The one-dimensional soft-Coulomb model of H₃

Three electrons on a continuous line repel by w(r) = 1/√(r² + 0.5625), in atomic units. Fixed nuclei of charges 1, 1 and 1 at x = −2.5, 0 and 2.5 attract each with v(x) = −1/√((x + 2.5)² + 0.5625) − 1/√(x² + 0.5625) − 1/√((x − 2.5)² + 0.5625). E is the lowest doublet. Nuclear repulsion is not included.

Bounds, including those on v, orbital energies and Onsager's cost, are rounded outwards (lower ones down, upper ones up). Gaps and the percentage recovered come from the printed numbers.

Cutting the line at ±11 with Neumann conditions can only lower E, and v ≥ −0.282 outside. With one, two or three electrons out there, their repulsion dropped and the rest bounded as below, the energy is at least −2.941 − 0.282 = −3.223, −1.749 − 2 × 0.282 = −2.313 or −3 × 0.282 = −0.846. So a lower bound for |x| < 11 holds on the whole line, up to −3.223.

At the nuclei, v(0) = −1/√6.8125 − 4/3 − 1/√6.8125 = −2.100 and v(2.5) = −1/√25.5625 − 1/√6.8125 − 4/3 = −1.914. Inside the cuts, orbitals 1 to 5 have energies of at least −1.749, −1.481, −1.222, −0.768, −0.552. Dropping w gives E ≥ −2 × 1.749 − 1.481 = −4.979.

Onsager: w is positive definite, so the three electrons with countercharges 0.8, 0.8 and 0.8 at −2.5, 0 and 2.5 have energy ≥ 0, self-terms included. In place of their repulsion, v becomes −0.2/√((x + 2.5)² + 0.5625) − 0.2/√(x² + 0.5625) − 0.2/√((x − 2.5)² + 0.5625), at a cost of ½(3 + 0.8² + 0.8² + 0.8²)w(0) + 1.28w(2.5) + 0.64w(5) ≤ 3.897. The new levels inside the cuts give E ≥ −2 × 0.314 − 0.185 − 3.897 = −4.710, recovering 19% of w's effect (about 1.39).

A preliminary trial state gives E ≤ −3.58. Bazley's inequality w ≥ P[P(w + c)⁻¹P]⁻¹P − c holds for any projection P and shift c > 0. If P keeps the orbital products with energy under the cutoff −3.58 + 3c, all others stay at or above −3.58, and a finite matrix gives the bound. Projected singly, the pairs in the orbitals (1,1,2), even or odd under exchange, would trade means for harmonic means:
pair | number | ⟨w⟩ | 1/⟨1/(w + 0.05)⟩ − 0.05
(1,1) even | 1 | 0.734 | 0.574
(1,2) odd | 1.5 | 0.541 − 0.168 ≈ 0.373 | 0.321
(1,2) even | 0.5 | 0.541 + 0.168 ≈ 0.709 | 0.562
First order is about −4.979 + 0.734 + 1.5 × 0.373 + 0.5 × 0.709 ≈ −3.331. The cutoff −3.43 keeps 33 doublets and gives −3.606. The best trial state's main configurations in the first eight orbitals have these uncertified weights.
orbitals | energy | in that matrix's lowest state | in the best trial state
(1,1,2) | −2 × 1.749 − 1.481 = −4.979 | 0.7094 | 0.6796
(1,2,3) | −1.749 − 1.481 − 1.222 = −4.452 | 0.2109 | 0.2202
(1,1,4) | −2 × 1.749 − 0.768 = −4.266 | 0.0473 | 0.0525
(2,3,3) | −1.481 − 2 × 1.222 = −3.925 | 0.0173 | 0.0189
(1,3,4) | −1.749 − 1.222 − 0.768 = −3.739 | 0.0083 | 0.0114
(1,2,5) | −1.749 − 1.481 − 0.552 = −3.782 | 0.0046 | 0.0058
(2,2,4) | −2 × 1.481 − 0.768 = −3.730 | 0.0018 | 0.0024
all others | – | 0.0004 | 0.0092

Rayleigh–Ritz with walls at ±11 gives upper bounds, and gaps are relative to w's effect, 1.39.
c | cutoff | Neumann states | lower | upper | gap | time
0.05 | −3.43 | 33 | −3.606 | −3.575 | 2.2% | 30 ms
0.3 | −2.68 | 95 | −3.5947 | −3.5870 | 0.55% | 40 ms
0.7 | −1.48 | 340 | −3.5913 | −3.5891 | 0.16% | 80 ms
1.5 | 0.92 | 1348 | −3.59006 | −3.58960 | 0.033% | 0.92 s
At the fixed cutoff −1.48, c = 0.035 gives −3.5938, c = 0.35 gives −3.5921, c = 0.7 gives −3.5913 and c = 0.77 gives only the omitted states' −1.48 − 3 × 0.77 = −3.79. Altogether −3.59006 ≤ E ≤ −3.58960.

Moving the three nuclei gives:
spacings | nuclear repulsion | that plus E
1.5, 1.5 | 2w(1.5) + w(3) = 1.5160 | [−2.7011, −2.6978]
2, 2 | 2w(2) + w(4) = 1.1820 | [−2.6795, −2.6774]
2.5, 2.5 | 2w(2.5) + w(5) = 0.964048 | [−2.62602, −2.62555]
3, 3 | 2w(3) + w(6) = 0.8121 | [−2.5841, −2.5829]
4, 4 | 2w(4) + w(8) = 0.6159 | [−2.54978, −2.54958]
The total rises at each step outwards.